Anisotropic Rabi model: lowest level of a sector

A doublet (σz = ±1, σ₊ = σ₋† = |↑⟩⟨↓|) couples to an untruncated oscillator a. In units of a's quantum,
H = a†a + 0.25σz + 0.8(aσ₊ + a†σ₋) + 1.5(a†σ₊ + aσ₋).
Enclose the lowest energy E among the states that H connects to |0,↓⟩ (no quanta).

Bounds are rounded outwards (lower ones down, upper ones up). Gaps, misses and percentage errors come from the printed numbers.

aσ₊ annihilates |0,↓⟩, and a†σ₊ and a†σ₋ alternately generate |0,↓⟩, |1,↑⟩, |2,↓⟩, |3,↑⟩, |4,↓⟩, …. In this chain d(n) = ⟨n|H|n⟩ and β(n) = ⟨n−1|H|n⟩², counting sites from 0.
|2j,↓⟩: d(2j) = 2j − 0.25, β(2j) = 0.64(2j).
|2j+1,↑⟩: d(2j+1) = (2j+1) + 0.25 = 2j + 1.25, β(2j+1) = 2.25(2j+1).
Thus d = −0.25, 1.25, 1.75, 3.25, 3.75, 5.25, 5.75, 7.25, … and β = 0, 2.25, 1.28, 6.75, 2.56, 11.25, 3.84, 15.75, ….

For any weight q > 0, a link can lower the energy by at most qψ(n)² + (β/q)ψ(n−1)², by a completed square. So H ≥ diag R, with R(n) = d(n) − q(n) − β(n+1)/q(n+1) and q(0) = 0. The weights q(2j) = 2j and q(2j+1) = 2j+1 give
R(2j) = 2j − 0.25 − 2j − 2.25 = −2.5,
R(2j+1) = 2j + 1.25 − (2j+1) − 0.64 = −0.39.
So R = −2.5, −0.39, −2.5, −0.39, −2.5, … and E ≥ R(0) = −2.5.

Now keep sites 0 to 7 exact. For the tail, q(2j) = 0.64(2j) and q(2j+1) = 0.9(2j+1) give
R(2j) = 2j − 0.25 − 0.64(2j) − 2.5 = 0.72j − 2.75,
R(2j+1) = 2j + 1.25 − 0.9(2j+1) − 1 = 0.2j − 0.65.
Beyond site 7, R(n) ≥ R(8) = 0.13 ≥ x = −1.462, so there the pivots of H − x, eliminated inwards by p(n) = d(n) − x − β(n+1)/p(n+1), are at least q(n). From q(8) = 5.12, rounding down:
p(7): 8.712 − 5.12/5.12 → 7.712
p(6): 7.212 − 15.75/7.712 → 5.169
p(5): 6.712 − 3.84/5.169 → 5.969
p(4): 5.212 − 11.25/5.969 → 3.327
p(3): 4.712 − 2.56/3.327 → 3.942
p(2): 3.212 − 6.75/3.942 → 1.499
p(1): 2.712 − 1.28/1.499 → 1.858
p(0): 1.212 − 2.25/1.858 → 0.001
All are positive, so E ≥ −1.462. The state ψ = (50, −40, 30, −20, 10, −5, 2, −1) has Σψ² = 5530 and Σdψ² = −625 + 2000 + 1575 + 1300 + 375 + 131.25 + 23 + 7.25 = 4786.5, and the links subtract 2(2000√2.25 + 1200√1.28 + 600√6.75 + 200√2.56 + 50√11.25 + 10√3.84 + 2√15.75) ≥ 12863.4, so ⟨H⟩ ≤ (4786.5 − 12863.4)/5530 ≤ −1.46.

The coupling lowers the level by S = d(0) − E ≈ 1.21. Each row is a separate certificate, whose pivots keep more digits than the worked ones.
last site kept | lower (pivots) | upper (chain cut there) | gap/S | time
1 | −2.03 (tail) | −1.17 | 0.71 | 3 ms
2 | −1.69 | −1.30 | 0.32 | 3 ms
4 | −1.475 | −1.443 | 0.026 | 3 ms
6 | −1.4618 | −1.4603 | 0.0012 | 3 ms
9 | −1.4613058 | −1.4613023 | 2.9e-6 | 4 ms
11 | −1.461304662 | −1.461304615 | 3.9e-8 | 5 ms
(tail): set by the least R further out.

The bound −2.5 misses by 86% of S, of which 75% is ⟨R⟩ − R(0) and 25% the dropped squares. Uncertified, ⟨a†a⟩ ≈ 0.939 and ⟨σz⟩ ≈ −0.262.

Second-order perturbation theory about site 0 gives −0.25 − 2.25/1.5 ≈ −1.750, which is too low by 24% of S. Fourth order adds (2.25/1.5²)(2.25/1.5 − 1.28/2) ≈ 0.860, and the sum, −0.890, is too high by 47% of S. Without the odd links (rotating-wave approximation) the lowest level is the unpaired |0,↓⟩, at −0.25, which is too high by 100% of S.

With the couplings scaled by λ, new round weights, and the miss and S taken from each row's upper bound:
λ | bound from the least R | E | its miss/S
0.25 | −0.4375 | [−0.3408, −0.3407] | 107%
0.5 | −0.813 | [−0.588, −0.587] | 67%
1.5 | −5.88 | [−3.03, −3.02] | 103%
2 | −9.25 | [−5.33, −5.32] | 78%
3 | −20.50 | [−11.94, −11.93] | 73%